Quantum free energy of a crystal with the zincblende structure at T = 1/4

An infinite crystal has lattice vectors (0, 2, 2), (2, 0, 2) and (2, 2, 0), with A of mass 1 at (0, 0, 0) and B of mass 3 at (1, 1, 1). Each pair along a unit vector n has energy ½κ(n·(u − u′))² in its displacements, with κ = 3 at distance √3 and κ = 2 at distance 2√2. With ħ and Boltzmann's constant 1, bound W, the excess of the quantum over the classical free energy per mode.

Bounds are rounded outwards (lower ones down, upper ones up), and the gaps between them come from the printed numbers.

W is the mean of g = T ln(sinh y/y), y = 2√x, over the eigenvalues x = ω² of D, the matrix of force constants with each row divided by the mass of its site. As a sum of T ln(1 + x/ν²) over Matsubara frequencies ν, g(x) has derivatives of alternating sign. Since (a − b)² ≤ 2a² + 2b² for each spring, x is at most twice the highest ω² of one atom with the rest clamped, so x ≤ 24.

Site A has four springs of 3 to mass 3 and twelve springs of 2 to mass 1, so its own block of D has eigenvalues 12, 12, 12 and it adds to tr D² 3×12² + 4×3 + 12×4 = 492.
Site B has four springs of 3 to mass 1 and twelve springs of 2 to mass 3, so its own block of D has eigenvalues 4, 4, 4 and it adds to tr D² 3×4² + 4×3 + 12×4/9 = 196/3.

For k = 0, 1, …, the moments mₖ = ⟨xᵏ⟩ begin 1, 8, 836/9, 34784/27, 1587140/81, 76506784/243, 47202304/9. The means of (24 − x)xᵏ begin 16, 892/9, 25408/27, 917308/81, 37767296/243, 187233536/81.

A Gauss, Radau or Lobatto rule replaces the spectrum by a few weighted nodes with the same moments up to order K, fixing none, one or both ends of x's range as nodes. The others are the roots of a polynomial that is orthogonal under the weight which vanishes at those ends. The rule integrates a Hermite interpolant of g, whose remainder has one sign, so rules with a node at 0 give lower bounds and the others upper bounds.
K = 1: Lobatto gives (2/3) g(0) + (1/3) g(24), so W ≥ 0.568.
   Gauss gives g(8), so W ≤ 0.808.
K = 2: Radau gives (65/209) g(0) + (144/209) g(209/18), so W ≥ 0.723.
   Radau gives (576/641) g(223/36) + (65/641) g(24) ≈ 0.602 + 0.173, so W ≤ 0.775.
K = 3: Lobatto gives 0.2317 g(0) + 0.71964 g(6352/669) + 0.048634 g(24) ≈ 0 + 0.6569 + 0.0830, so W ≥ 0.739.
   Gauss, from the roots of 117x² − 2208x + 6796, gives 0.62905 g(3.8726) + 0.37095 g(14.999) ≈ 0.2944 + 0.4642, so W ≤ 0.759.
K = 4: Radau, from the roots of 25485x² − 563246x + 2435883, gives 0.12200 g(0) + 0.60424 g(5.8995) + 0.27376 g(16.202) ≈ 0 + 0.3903 + 0.3608, so W ≥ 0.7511.
   Radau, from the roots of 79485x² − 1335428x + 3597339, gives 0.55782 g(3.3696) + 0.425036 g(13.4314) + 0.017148 g(24) ≈ 0.23386 + 0.49354 + 0.02925, so W ≤ 0.7567.

Gaps are relative to the last row's midpoint, W ≈ 0.755, and some odd K are skipped.
K | W ≥ | W ≤ | gap/W
5 | 0.7527 | 0.7552 | 0.33%
6 | 0.75419 | 0.75494 | 0.099%
7 | 0.75437 | 0.75472 | 0.046%
8 | 0.75455 | 0.75469 | 0.019%
10 | 0.754613 | 0.754639 | 0.0034%
12 | 0.7546236 | 0.7546289 | 0.00070%
These rules and 12 exact moments took 0.7 s. The Wigner–Kirkwood series begins 4/3 − 836/405 + 556544/76545 − 2539424/76545 ≈ −26.64, with growing terms. Over a range of T, K = 8 gives:
T | W ≥ | W ≤
1 | 0.306644 | 0.306645
1/2 | 0.519631 | 0.519633
1/4 | 0.75455 | 0.75469
1/8 | 0.9530 | 0.9541
1/16 | 1.0944 | 1.0970

Doubling the mass of every A changes the moments to 1, 5, 278/9, 5795/27, 260569/162, …, and K = 12 then gives 0.5504498 ≤ W′ ≤ 0.5504501. The reduced isotopic partition-function ratio r per A has ln r = 6(W − W′)/T, so 4.90016 ≤ ln r ≤ 4.90030, where Bigeleisen and Mayer's first-order formula gives 12.0.